A donor in a flat parabolic dot

The confinement has ω_x = 0.5 and ω_y = 4. In effective atomic units and without spin, H = ½p² + 0.125x² + 8y² − 1/r. Enclose E, the lowest level with odd parity under x → −x and odd parity under y → −y, in the 2D continuum.

Bounds, including intermediate ones, are rounded outwards (lower ones down, upper ones up), and each ε up to which W ≥ 0 is proved is rounded down. Gaps and percentages come from the printed numbers.

Expanded, H = H₀ − 1/r with H₀ = ½p² + 0.125x² + 8y². Its normal modes have Ω = 0.5 along x, with one quantum of 0.5 for the odd parity; Ω = 4 along y, with one quantum of 4 for the odd parity. So its spectrum in the sector starts at E₀ = 6.75.

Dropping the harmonic terms leaves the Coulomb level n = 5/2, so E ≥ −2/25. Giving 0.07p² to the attraction puts its level n = 5/2 at −0.08/0.14. Then H₀ − 0.07p² starts at 6.75·√0.86 ≥ 6.2596. Together, E ≥ 5.6881. From above, the trial function r² e^(−λr) with n, abs(m) = 5/2, 2 has ⟨H⟩ = 0.5λ² − 0.4λ + 42.65625/λ², and λ = 3.1 gives E ≤ 8.0038.

To prove E ≥ ε, show that H − ε has no negative eigenvalue. For a share t of the kinetic energy, write H − ε = [t(p² + λ²)/2 − 1/r] + W. The bracket is diagonal in the Sturmians, which are Coulomb functions with the common exponent λ and ⟨1/r⟩ = 1. Its entries are tλn − 1, with n = radial nodes + |m| + ½, so only the first few are negative. If W ≥ 0, then W ≥ WP(PWP)⁻¹PW for any projector P (Aronszajn), and with P on a few Sturmians that leaves a finite matrix. For one function φ, with w = ⟨s, Wφ⟩ on each Sturmian s, the determinant changes sign, so that one negative eigenvalue is lifted, if ⟨φ, Wφ⟩ + Σw²/(tλn − 1) < 0. Sturmians left out of a table have w = 0.

Take t = 0.095, λ = 3.5 and ε = 5.83. Then H₀ − 0.0475p² starts at 6.75·√0.905 ≥ 6.4213. That is at least ε + tλ²/2 = 6.411875, so W ≥ 0. For the single Sturmian φ with n, abs(m) = 5/2, 2,
  Wφ = [7.91875/r − 11.955 + 0.125x² + 8y²]φ.
The table has each operator's element between s and φ at λ = 1. By scaling, w is their sum with the weights −11.955/3.5 ≈ −3.41571, 0.125/3.5³ ≈ 0.00291545 and 8/3.5³ ≈ 0.186589, plus 7.91875 for s = φ.
s (n, abs(m)) | overlap | x² | y² | w | tλn − 1 | w²/(tλn − 1)
5/2, 2 | 5/2 | 105/8 | 105/8 | 1.8667 | −0.16875 | −20.649
7/2, 2 | −√5/2 | −63√5/8 | −63√5/8 | 0.48189 | 0.16375 | 1.4181
9/2, 2 | 0 | 21√15/8 | 21√15/8 | 1.9266 | 0.49625 | 7.4797
9/2, 4 | 0 | 9√105/8 | −9√105/8 | −2.1174 | 0.49625 | 9.0345
11/2, 2 | 0 | −3√35/8 | −3√35/8 | −0.42042 | 0.82875 | 0.21328
11/2, 4 | 0 | −3√105/8 | 3√105/8 | 0.70579 | 0.82875 | 0.60107
The last column and ⟨φ, Wφ⟩ = 1.8667 add up to −0.036 < 0. That lifts the bracket's only negative entry, so E ≥ 5.83.

Now P takes all Sturmians with n ≤ N. The upper bound is Rayleigh–Ritz's in the same shells, with its own λ, and both are checked in interval arithmetic.
N | functions | λ | t | lower | upper | gap/binding | seconds, given λ
5/2 | 1 | 3.5 | 0.095 | 5.83 | 8.1 | 3.1 | 0.01
7/2 | 2 | 5 | 0.057 | 5.84 | 7.6 | 2.4 | 0.01
9/2 | 4 | 4 | 0.072 | 5.926 | 6.62 | 0.94 | 0.02
13/2 | 9 | 4 | 0.068 | 5.970 | 6.23 | 0.35 | 0.01
17/2 | 16 | 5 | 0.0472 | 5.996 | 6.096 | 0.14 | 0.02
23/2 | 30 | 5 | 0.04654 | 6.0092 | 6.039 | 0.040 | 0.03
31/2 | 56 | 5 | 0.0463 | 6.01301 | 6.0159 | 0.0039 | 0.04
43/2 | 110 | 6 | 0.03441 | 6.013349 | 6.013440 | 1.2e-4 | 0.1
59/2 | 210 | 8 | 0.02081 | 6.0133759 | 6.01338247 | 8.9e-6 | 0.4
83/2 | 420 | 8 | 0.02 | 6.0133822022 | 6.0133822058 | 4.9e-9 | 0.3
The binding energy obeys 0.7366177942 ≤ E₀ − E ≤ 0.7366177978, and relative gaps use its lower end. The earlier lower bounds fall short of the best upper one by 827% (free atom), 44% (shared kinetic energy) and 25% (one-function projection).

Keeping only the lowest angular momenta, at N = 43/2 and the same λ, with t searched afresh:
max abs(m) | its weight in ψ at N = 83/2 (uncertified) | lower | upper
2 | 0.6065 | 5.82 | 7.5
4 | 0.2734 | 5.946 | 6.49
6 | 0.0870 | 5.988 | 6.20
8 | 0.0245 | 6.0042 | 6.081
10 | 0.0065 | 6.0102 | 6.038

At N = 43/2 and λ = 6, a small t leaves more Sturmians with tλn < 1, and a large t makes W ≥ 0 fail sooner:
t | 1/(tλ) | W ≥ 0 is proved up to ε = | lower
0.003 | 55.6 | 6.6858 | none found
0.009 | 18.5 | 6.5575 | 5.975
0.02 | 8.33 | 6.3221 | 6.0103
0.03441 | 4.84 | 6.0134 | 6.013349
0.068 | 2.45 | 5.2924 | 5.292

The best Ritz function's moments (uncertified), with the first trial's in brackets, are ⟨1/r⟩ ≈ 0.801 (1.24), ⟨x²⟩ ≈ 2.08 (0.546) and ⟨y²⟩ ≈ 0.368 (0.546).

Other levels, bounded the same way:
sector | level | lower | upper | level − E ≥ | ≤
even in x, even in y | 1 | −1.13749 | −1.13747 | −7.15088 | −7.15085
odd in x, even in y | 1 | 1.88688 | 1.88690 | −4.12651 | −4.12648
even in x, odd in y | 1 | 4.83098 | 4.83099 | −1.18241 | −1.18239

Varying a factor on the confining frequencies:
factor | E₀ | binding at least | at most
0.3 | 2.025 | 0.43289 | 0.43291
0.7 | 4.725 | 0.62684 | 0.62690
1 | 6.75 | 0.73661 | 0.73662
1.4 | 9.45 | 0.85978 | 0.85979